N-representability conditions along a potential curve: starting from 8 electrons in 7 orbitals of the singlet [CH]C=COC

We compare three geometries.
A. The singlet C₄H₆O (SMILES [CH]C=COC, with its heavy atoms numbered from the left). Bond lengths in Å: C1–C2 1.36; C2–C3 1.39; C3–H8 1.09.
B. The singlet C₄H₆O, with its C3–H8 bond stretched from 1.09 to 1.65 Å. Bond lengths in Å: C1–C2 1.36; C2–C3 1.39.
C. The singlet C₄H₆O, with its C3–H8 bond stretched from 1.09 to 2.35 Å. Bond lengths in Å: C1–C2 1.36; C2–C3 1.39.

We keep 8 electrons in 7 atom-centred combinations of RHF/6-31G orbitals, and freeze the other 30. They are 1 = sp(O), 2 = sp(C3→H8), 3 = s(H8), 4 = p(C1), 5 = p(C2), 6 = p(C3), 7 = sp(C1).

H = Σ h_pq E_pq + ½ Σ (pq|rs)(E_pq E_rs − δ_qr E_ps), where E_pq = a_p†a_q + b_p†b_q, and a and b annihilate up and down electrons. Our bounds are for this finite model, defined by these rounded integrals, with h_pq = h_qp, (pq|rs) = (qp|rs) = (rs|pq) and all others zero. Repulsion integrals under 4 were replaced by their mean field. All energies are in millihartree. H leaves out the nuclear repulsion and the frozen electrons' energy, which change with the geometry, so only the gaps can be compared between geometries. Each integral is given at A/B/C.
h11 = −2979/−2956/−2939, h22 = −2829/−2639/−2476, h33 = −2205/−1969/−1701, h44 = −2154/−2140/−2128, h55 = −2285/−2241/−2202, h66 = −2661/−2525/−2422, h77 = −2186/−2176/−2172, h12 = 79/88/100, h13 = −30/−40/−41, h14 = 3/4/5, h15 = 10/10/9, h16 = −29/−32/−35, h17 = 5/6/5, h23 = −420/−152/−28, h24 = −9/−9/−11, h25 = 41/32/22, h26 = 36/24/11, h27 = −18/−30/−41, h34 = 5/−1/−4, h35 = 4/1/−2, h36 = 29/16/11, h37 = 16/11/7, h45 = −134/−132/−131, h46 = 12/9/11, h47 = 14/10/6, h56 = −115/−112/−107, h57 = 41/39/40, h67 = −24/−24/−16
(11|11) = 910/916/922, (11|22) = 305/300/301, (11|33) = 217/189/163, (11|44) = 188/188/188, (11|55) = 216/216/215, (11|66) = 334/335/336, (11|77) = 164/164/165, (22|22) = 831/728/653, (22|33) = 501/375/277, (22|44) = 197/193/192, (22|55) = 314/301/295, (22|66) = 614/573/545, (22|77) = 178/175/175, (33|33) = 816/690/607, (33|44) = 154/138/123, (33|55) = 231/198/167, (33|66) = 372/291/225, (33|77) = 143/130/116, (44|44) = 622/622/622, (44|55) = 323/323/323, (44|66) = 215/214/212, (44|77) = 541/541/542, (55|55) = 610/612/615, (55|66) = 337/333/329, (55|77) = 289/289/290, (66|66) = 601/606/610, (66|77) = 191/191/190, (77|77) = 642/642/643
(16|16) = 7/7/7, (23|23) = 13/9/7, (26|26) = 71/60/50, (36|36) = 4/0/0, (45|45) = 5/5/5, (47|47) = 63/64/65, (56|56) = 9/8/7
(11|12) = 8/8/7, (11|16) = −7/−5/−4, (11|23) = −8/−12/−17, (11|26) = 4/5/7, (11|36) = 0/0/−4, (11|45) = 7/6/6, (11|46) = −9/−9/−8, (11|56) = −19/−18/−18, (11|67) = 0/0/−4, (22|12) = 4/0/−6, (22|13) = −7/0/0, (22|23) = 4/−9/−13, (22|24) = −4/−4/−4, (22|26) = −8/−10/−10, (22|27) = −5/−5/−5, (22|46) = −4/0/0, (22|47) = −5/−4/−4, (22|56) = −10/−9/−9, (33|13) = −12/−11/−8, (33|23) = 23/0/−8, (33|26) = −10/−9/−7, (33|47) = −4/0/0, (44|23) = −4/−4/−4, (44|26) = −4/0/0, (44|45) = −11/−11/−11, (44|47) = −4/−4/−4, (44|67) = −4/0/0, (55|12) = 4/0/0, (55|23) = −5/−4/−4, (55|25) = 4/4/4, (55|26) = −6/0/0, (55|27) = 0/4/5, (55|37) = 0/4/5, (55|45) = −12/−12/−12, (55|47) = −5/−4/0, (55|56) = 0/0/−4, (55|57) = 5/4/0, (66|12) = 0/0/−5, (66|13) = −4/0/0, (66|23) = −10/−15/−17, (66|26) = −11/−11/−10, (66|36) = 0/0/4, (66|37) = 0/0/4, (66|47) = −6/−6/−5, (66|56) = 0/−4/−5, (77|45) = −12/−12/−12, (77|67) = −6/−5/−4
(25|26) = −5/−4/−4, (26|56) = −7/−5/0, (47|57) = −4/−4/−4

We want one set of conditions that bounds the energy E of the lowest singlet well at all three geometries. Which are needed where? The variational 2-RDM (two-electron reduced density matrix) lower bound, or bootstrap, is a semidefinite program. Its unknowns are the one- and two-body moments (expectation values), and it minimizes ⟨H⟩ under conditions that the true state meets. The moments that it finds, the minimizer, need not be those of any state. They can be taken real, and averaged over spin rotations. We start with the sum rules ⟨N⟩ = 8, ⟨E_pq N⟩ = 8⟨E_pq⟩ and ⟨S²⟩ = 0, and with ⟨O†O⟩ ≥ 0 for every O that removes two electrons (the P condition), adds two (Q) or moves one (G). At each step we try further conditions, going on to larger ones, up to a limit, if none gains much. We shortlist them by their results, and from that list keep the cheapest that lowers the largest gap at least nine tenths as much as the best.

For orbital 1, say, α1 = a1†a1, β1 = b1†b1, α1′ = 1 − α1, n1 = E11, m1 = 2 − n1, q1 = n1 − 1, S1 is its spin, and z1, s1 and d1 project on zero, single and double occupation. Numbers are computed in floating point unless they are called proved. Proved bounds are rounded outwards. Unproved energies and gains can be off by 1 in their last digit, as we round them so that they add up. Working uses the printed numbers, an expectation value given without working uses the unrounded moments, and a 0 may be a small number rounded.

The upper bounds come from trial states. Their main configurations are given as the number of electrons in each orbital, with their weights rounded down.
At A, the lowest singlet eigenvector is at −13098.918, with 2110112 24.2%, 2200112 10.4%, 2110202 10.0%, 2020112 6.6%, 2111102 5.3%, 2111012 5.3%.
At B, the lowest singlet eigenvector is at −12348.331, with 2110112 27.3%, 2110202 11.5%, 2111102 6.4%, 2200112 6.3%, 2111012 6.1%, 2020112 5.8%.
At C, the lowest singlet eigenvector is at −11847.938, with 2110112 30.5%, 2110202 13.5%, 2111102 7.5%, 2111012 6.9%, 2111111 5.5%, 2020112 3.8%.

Step 1. P, Q and G leave gaps of 7.927, 12.275 and 17.059.

We look at A. We show a few of the moments, rounded, in units of 10⁻⁴. We mostly pick ones that differ a lot from the trial state's, or that a test below depends on.
moment | meaning | trial state | minimizer
n4 | electrons in p(C1) | 3325 | 3684
q2q6 | excess electrons in sp(C3→H8) times excess electrons in p(C3) | −518 | −625
S2·S6 | spin correlation of sp(C3→H8) and p(C3) | 183 | 311
S4·S5 | spin correlation of p(C1) and p(C2) | −1200 | −1533
S6·S7 | spin correlation of p(C3) and sp(C1) | −738 | −910
E45 | an electron from p(C2) to p(C1) | 5205 | 5350
E62² | a pair from sp(C3→H8) to p(C3) | −118 | −249
Against the trial state, the minimizer changes the terms of H that move no electrons by −11.81. Among the others, it saves most on moving an electron from p(C2) to p(C1) (−4.35).

To find the numbered tests, we scan thousands of simple inequalities at the minimizer, and pick a few that it breaks, favouring short ones with a large estimated gain.

Erdahl's T1 condition is ⟨O†O + OO†⟩ ≥ 0 for any sum O of products of three annihilators. The three-body terms cancel.
(1) This tests the amplitude for moving an electron from sp(O) to sp(C3→H8) with the T1 operators u = a2a3b6, v = a1a3b6 and w = a2b3a6, writing (u,v) for ⟨u†v + vu†⟩.
(u,u) = ⟨α2α3β6 + α2′α3′β6′⟩ = ⟨¼ + ¼ q2q3 + ¼ q2q6 + ¼ q3q6 + ⅓ S2·S3 − ⅓ S2·S6 − ⅓ S3·S6⟩ = 2500 + ¼(−4016) + ¼(−625) + ¼(489) + ⅓(−4295) − ⅓(311) − ⅓(−294) ≈ 24.7
(v,v) = ⟨α1α3β6 + α1′α3′β6′⟩ = ⟨¼ + ¼ q3 + ¼ q6 − ¼ m1q3 − ¼ m1q6 + ¼ q3q6 + ⅓ S1·S3 − ⅓ S1·S6 − ⅓ S3·S6⟩ = 2500 + ¼(−1055) + ¼(−2239) − ¼(59) − ¼(−23) + ¼(489) + ⅓(−74) − ⅓(−23) − ⅓(−294) ≈ 1871
(w,w) = ⟨α2β3α6 + α2′β3′α6′⟩ = ⟨¼ + ¼ q2q3 + ¼ q2q6 + ¼ q3q6 − ⅓ S2·S3 + ⅓ S2·S6 − ⅓ S3·S6⟩ = 2500 + ¼(−4016) + ¼(−625) + ¼(489) − ⅓(−4295) + ⅓(311) − ⅓(−294) ≈ 3095
(u,v) = ⟨−a2†a1 + a2†a1α3 + a2†a1β6⟩ = ⟨⅙ E21q3 + ⅓ E21q6 − ⅙ E31E23 + ⅙ E61E26⟩ = ⅙(−432) + ⅓(289) − ⅙(1908) + ⅙(404) ≈ −226
(u,w) = ⟨−a3†b6†b3a6⟩ = ⟨⅔ S3·S6⟩ = ⅔(−294) = −196
(v,w) = 0
For O = 15u + 2v + w, (O,O) = 225(24.7) + 4(1871) + 3095 + 60(−226) + 30(−196) + 4(0) = −3303.5, which is impossible. The trial state gives 3214.

We look at B. The unit is now 10⁻³.
moment | meaning | trial state | minimizer
m7 | holes in sp(C1) | 181 | 228
n4q6 | electrons in p(C1) times excess electrons in p(C3) | −118 | −135
S4·S5 | spin correlation of p(C1) and p(C2) | −128 | −172
E27 | an electron from sp(C1) to sp(C3→H8) | 117 | 152
E45 | an electron from p(C2) to p(C1) | 531 | 546
Against the trial state, the minimizer changes the terms of H that move no electrons by −17.87. Among the others, it saves most on moving an electron from p(C2) to p(C1) (−4.44), then an electron from sp(C1) to sp(C3→H8) (−2.10).

(2) An odd number of electrons in p(C1), p(C2) and p(C3) leaves a net spin. With Y = n4 + q5 + q6 − 1 and T = S4 + S5 + S6, Y + 2Tz is odd, so its square is at least 1, and averaging over rotations gives 3Y² + 4T² ≥ 3.
⟨Y²⟩ = ⟨3 − n4 − 2 q5 − 2 q6 + 2 d4 − s5 − s6 + 2 n4q5 + 2 n4q6 + 2 q5q6⟩ = 3000 − 400 − 2(52) − 2(−246) + 2(32) − 653 − 632 + 2(−104) + 2(−135) + 2(−221) = 847
⟨T²⟩ = ⟨¾ s4 + ¾ s5 + ¾ s6 + 2 S4·S5 + 2 S4·S6 + 2 S5·S6⟩ = ¾(335) + ¾(653) + ¾(632) + 2(−172) + 2(−90) + 2(−294) = 103
⟨3Y² + 4T² − 3⟩ = 3(847) + 4(103) − 3000 = −47, which is impossible. The trial state gives 41. Mixing in 47/88 ≈ 53% of the trial state would repair it, so alone it can close at most that much of the gap.

We look at C.
moment | meaning | trial state | minimizer
m7 | holes in sp(C1) | 220 | 307
n4m7 | electrons in p(C1) times holes in sp(C1) | 217 | 314
S4·S5 | spin correlation of p(C1) and p(C2) | −140 | −197
E27 | an electron from sp(C1) to sp(C3→H8) | 208 | 263
E45 | an electron from p(C2) to p(C1) | 544 | 562
Against the trial state, the minimizer changes the terms of H that move no electrons by −21.59. Among the others, it saves most on moving an electron from p(C2) to p(C1) (−4.97), then an electron from sp(C1) to sp(C3→H8) (−4.49).

(3) This tests the amplitude for moving an electron from p(C2) to p(C1) with the T1 operators u = a4a7b7, v = a5a7b7 and w = a4a5b5.
(u,u) = ⟨α4α7β7 + α4′α7′β7′⟩ = ⟨½ n4 + z7 − ½ n4m7⟩ = ½(454) + 23 − ½(314) = 93
(v,v) = ⟨α5α7β7 + α5′α7′β7′⟩ = ⟨½ + ½ q5 − ½ m7 + z7 − ½ q5m7⟩ = 500 + ½(55) − ½(307) + 23 − ½(29) = 382.5
(w,w) = ⟨α4α5β5 + α4′α5′β5′⟩ = ⟨½ − ½ q5 − ½ s5 + ½ n4q5⟩ = 500 − ½(55) − ½(664) + ½(−102) = 89.5
(u,v) = ⟨a4†a5 − a4†a5α7′ − a4†a5β7′⟩ = ⟨½ E45 − ½ E45m7⟩ = ½(562) − ½(168) = 197
(u,w) = ⟨a5†b5†b7a7⟩ = ⟨½ E57²⟩ = ½(3) = 1.5
(v,w) = ⟨−a4†b5†b7a7⟩ = ⟨−½ E47E57⟩ = −½(85) = −42.5
For O = 4u − 2v − w, (O,O) = 16(93) + 4(382.5) + 89.5 − 16(197) − 8(1.5) + 4(−42.5) = −226.5, which is impossible. The trial state gives 121. So alone it can close at most 226.5/347.5 ≈ 65% of the gap.

T2 is like T1, but for products of a creator followed by two annihilators. T2′ extends T2 by letting each of its two squares add its own single annihilators, on any of the same orbitals, to O. Braces limit O to some orbitals. Three sets in braces give the orbitals for each of O's three factors. Doublet or quartet limits O to that spin. We can ask that a few orbitals have a positive reduced density matrix, with only the electron numbers and spins that the other orbitals can complete. Its higher moments are new unknowns, shared with any other condition on those orbitals.
A condition's cost is its number of Lagrange multipliers: one for an equation or inequality, and r(r + 1)/2 for each spin block with r rows, which makes 3724 for P, Q and G. Its gain is the rise in the bound when we add it and solve again.
To search for good orbitals for a type of condition, we estimate the gains of many choices at one geometry, solve with up to three of the most promising, and list the best at that geometry. Other candidates may just take the orbitals of a numbered test. In all we solve with 20 conditions, and list 11.
condition | cost | gain at A | gain at B | gain at C | largest gap
(2) alone | 1 | 0.011 | 0.068 | 0.352 | 16.707
(3) alone | 1 | 0.140 | 0.406 | 0.765 | 16.294
T1 on {3}{6}{1,2} | 13 | 0.304 | 0.276 | 0.000 | 17.059
T1 on {4,5,7} | 37 | 0.549 | 0.574 | 0.819 | 16.240
density matrix of {4,5,6} | 105 | 1.565 | 1.724 | 2.208 | 14.851
density matrix of {4,5,7} | 105 | 2.336 | 2.319 | 2.261 | 14.798
quartet T1 on {1,2,3,4,5,6} | 210 | 0.666 | 1.182 | 1.366 | 15.693
quartet T1 on {2,3,4,5,6,7} | 210 | 0.801 | 1.894 | 2.727 | 14.332
T1 on {4,5,6,7} | 220 | 2.394 | 2.807 | 3.689 | 13.370
T2′ on {5,6}†{4,5}{5,7} | 274 | 0.530 | 0.533 | 0.290 | 16.769
T2 on {4,5,6}†{3}{1,2,3,7} | 276 | 0.364 | 0.838 | 0.871 | 16.188
We keep T1 on {4,5,6,7}, and the gaps become 5.533, 9.468 and 13.370.

Step 2. The largest gap is at C. The unit is now 10⁻⁴.
moment | meaning | trial state | minimizer
m7 | holes in sp(C1) | 2203 | 2806
n4q6 | electrons in p(C1) times excess electrons in p(C3) | −1401 | −1546
S2·S4 | spin correlation of sp(C3→H8) and p(C1) | −154 | −327
S4·S5 | spin correlation of p(C1) and p(C2) | −1399 | −1704
E27 | an electron from sp(C1) to sp(C3→H8) | 2083 | 2536

(4) This tests the amplitude for moving two electrons from sp(C3→H8) and sp(C1) to p(C1) and p(C3) with the T1 operators u = a4a5a6, v = a2a4a5 and w = a2a5a7.
(u,u) = ⟨α4α5α6 + α4′α5′α6′⟩ = ⟨¼ − ¼ q5 − ¼ q6 + ¼ n4q5 + ¼ n4q6 + ¼ q5q6 + ⅓ S4·S5 + ⅓ S4·S6 + ⅓ S5·S6⟩ = 5
(v,v) = ⟨α2α4α5 + α2′α4′α5′⟩ = ⟨¼ − ¼ q2 − ¼ q5 + ¼ q2n4 + ¼ q2q5 + ¼ n4q5 + ⅓ S2·S4 + ⅓ S2·S5 + ⅓ S4·S5⟩ = 1305
(w,w) = ⟨α2α5α7 + α2′α5′α7′⟩ = ⟨¼ + ¼ q2 + ¼ q5 + ¼ q2q5 − ¼ q2m7 − ¼ q5m7 + ⅓ S2·S5 + ⅓ S2·S7 + ⅓ S5·S7⟩ = 2305
(u,v) = ⟨−a6†a2 + a6†a2α4 + a6†a2α5⟩ = ⟨−⅓ E62 + ⅙ E62n4 + ⅙ E62q5 − ⅙ E42E64 − ⅙ E52E65⟩ = 138
(u,w) = ⟨a4†a6†a7a2⟩ = ⟨⅙ E42E67 − ⅙ E62E47⟩ = 174
(v,w) = ⟨a4†a7 − a4†a7α2 − a4†a7α5⟩ = ⟨⅙ E47 − ⅙ E47q2 − ⅙ E47q5 + ⅙ E27E42 + ⅙ E57E45⟩ = −230
For O = 12u − v − w, (O,O) = 144(5) + 1305 + 2305 − 24(138) − 24(174) + 2(−230) = −3618, which is impossible. The trial state gives 3993. So alone it can close at most 3618/7611 ≈ 48% of the gap.

We solve with 36 conditions, and list 12. From a long list like this one we also drop some at random, but never the best of all at that geometry.
condition | cost | gain at A | gain at B | gain at C | largest gap
(4) alone | 1 | 0.010 | 0.133 | 0.173 | 13.197
T1 on {5}{2,6}{4,7} | 46 | 0.053 | 0.238 | 0.410 | 12.960
quartet T1 on {2,4,5,6,7} | 55 | 0.233 | 0.564 | 0.968 | 12.402
T2 on {4,5,6}†{3}{2,4} | 99 | 0.174 | 0.463 | 0.324 | 13.046
density matrix of {2,3,6} | 105 | 0.163 | 0.372 | 0.602 | 12.768
T2′ on {2,3}†{2,3}{2,3,6} | 274 | 0.015 | 0.067 | 0.001 | 13.369
density matrices of {2,3,4}, {2,3,6} and {2,3,7} | 315 | 0.582 | 0.758 | 0.845 | 12.525
T1 on {2}{3,5,6}{1,2,3,4,5} | 321 | 1.299 | 1.575 | 1.248 | 12.122
T2′ on {2,3,6} | 606 | 0.026 | 0.137 | 0.053 | 13.317
T1 on {4,5}{2,5,6}{2,3,5,6,7} | 808 | 0.712 | 1.697 | 2.656 | 10.714
T1 on {2,4,5,6,7} | 875 | 1.336 | 2.755 | 4.314 | 9.056
T2 on {2,3}†{2,3,4,5}{4,5,6,7} | 1947 | 0.643 | 1.301 | 1.285 | 12.085
We keep T1 on {2,4,5,6,7}, and the gaps become 4.197, 6.713 and 9.056.

Step 3. The largest gap is at C.
moment | meaning | trial state | minimizer
m7 | holes in sp(C1) | 2203 | 2606
s3 | s(H8) singly occupied | 8105 | 8125
S3·S7 | spin correlation of s(H8) and sp(C1) | −209 | −331
E27 | an electron from sp(C1) to sp(C3→H8) | 2083 | 2343
E32m2 | an electron from sp(C3→H8) to s(H8), times holes in sp(C3→H8) | 3433 | 3273

(5) This tests the amplitude for moving an electron from sp(C3→H8) to s(H8) with the T1 operators u = a2a3b3, v = a2b2a3 and w = a3b3a4.
(u,u) = ⟨α2α3β3 + α2′α3′β3′⟩ = ⟨½ − ½ s3 + ½ q2q3⟩ = 192
(v,v) = ⟨α2β2α3 + α2′β2′α3′⟩ = ⟨½ − ½ s2 + ½ q2q3⟩ = 408
(w,w) = ⟨α3β3α4 + α3′β3′α4′⟩ = ⟨½ − ½ q3 − ½ s3 + ½ q3n4⟩ = 813
(u,v) = ⟨b3†b2 − b3†b2α2 − b3†b2α3⟩ = ⟨−½ E32n3 + ½ E32m2⟩ = −287
(u,w) = ⟨−a4†a2 + a4†a2α3 + a4†a2β3⟩ = ⟨½ E42q3⟩ = −90
(v,w) = ⟨−a4†b3†b2a2⟩ = ⟨−½ E32E42⟩ = −46
For O = 6u + 4v + w, (O,O) = 36(192) + 16(408) + 813 + 48(−287) + 12(−90) + 8(−46) = −971, which is impossible. The trial state gives 1559. So alone it can close at most 971/2530 ≈ 38% of the gap.

We solve with 24 conditions, and list 11.
condition | cost | gain at A | gain at B | gain at C | largest gap
(5) alone | 1 | 0.000 | 0.000 | 0.047 | 9.009
(5) for every choice of orbitals | 210 | 0.000 | 0.000 | 0.047 | 9.009
T1 on {2,3,5,6} | 220 | 0.532 | 0.599 | 0.348 | 8.708
T2 on {1,2,3,4,5,6,7}†{2,3}{2,3} | 434 | 0.122 | 0.415 | 0.245 | 8.811
T1 on {1,2,3,5,6} | 875 | 1.545 | 1.440 | 0.796 | 8.260
density matrix of {2,3,5,6} | 902 | 1.657 | 1.997 | 1.796 | 7.260
T2 on {1,2,3,4,5,6,7}†{2,3}{2,3,6} | 1827 | 0.585 | 1.062 | 0.741 | 8.315
T1 on {2,3,4,5}{2,3,4,5,6}{2,3,4,5,7} | 2040 | 1.291 | 2.240 | 2.312 | 6.744
T1 on {2,3,4,5,6,7} | 2695 | 1.750 | 2.942 | 3.075 | 5.981
T2′ on {2,3,5,6} | 2928 | 1.139 | 1.266 | 0.637 | 8.419
quartet T2 on {2,3,4,5,6,7} | 4095 | 1.789 | 2.646 | 2.371 | 6.685
We keep T1 on {2,3,4,5,6,7}, and the gaps become 2.447, 3.771 and 5.981.

Step 4. The largest gap is at C.
moment | meaning | trial state | minimizer
m7 | holes in sp(C1) | 2203 | 2476
n4 | electrons in p(C1) | 3747 | 4058
S4·S5 | spin correlation of p(C1) and p(C2) | −1399 | −1545
E27 | an electron from sp(C1) to sp(C3→H8) | 2083 | 2248
E45 | an electron from p(C2) to p(C1) | 5441 | 5495

We solve with 9 conditions, and list 7.
condition | cost | gain at A | gain at B | gain at C | largest gap
quartet T1 | 630 | 0.214 | 0.186 | 0.148 | 5.833
density matrix of {4,5,6,7} | 902 | 0.215 | 0.274 | 0.757 | 5.224
T2′ on {2,3,5,6,7}†{2,3}{2,3,6} | 1395 | 0.035 | 0.005 | 0.004 | 5.977
density matrices of {2,3,4,6} and {4,5,6,7} | 1804 | 0.481 | 0.571 | 1.264 | 4.717
T2 on {4,5,6}†{1,2,5,6}{2,3,4,6} | 4350 | 0.267 | 0.108 | 0.000 | 5.981
all of T1 | 6958 | 1.622 | 1.681 | 1.701 | 4.280
T2 on {4,5,6,7}†{2,3,4,5,6,7}{2,3,4,5,6,7} | 12270 | 0.360 | 0.430 | 0.329 | 5.652
We keep all of T1, and the gaps become 0.825, 2.090 and 4.280.

In one more step we find no promising test that differs much from the earlier ones. We solve with 4 conditions, but the one that we would keep lowers the largest gap by only 5%. We stop without it.

The non-parallelity error, the largest gap less the smallest, has gone from 9.132 to 3.455. For comparison, P, Q and G would leave 0.099, 0.398 and 0.956 with all of T2′ at a cost of 74781.

For the conditions that we kept, the Lagrange multipliers write H as a constant plus terms with nonnegative expectation values (a sum-of-squares certificate, too long to print). Rounding them and the trial states, checking in exact arithmetic and rounding the result outwards proves −13099.744 ≤ E(A) ≤ −13098.918, −12350.421 ≤ E(B) ≤ −12348.330 and −11852.219 ≤ E(C) ≤ −11847.937.
Evaluating the certificate in the trial state shows where the remaining gap at C is, rounded so as to add up: 0.078 in P, 0.227 in Q, 1.731 in G and 2.244 in all of T1. The other conditions have under 0.001 each.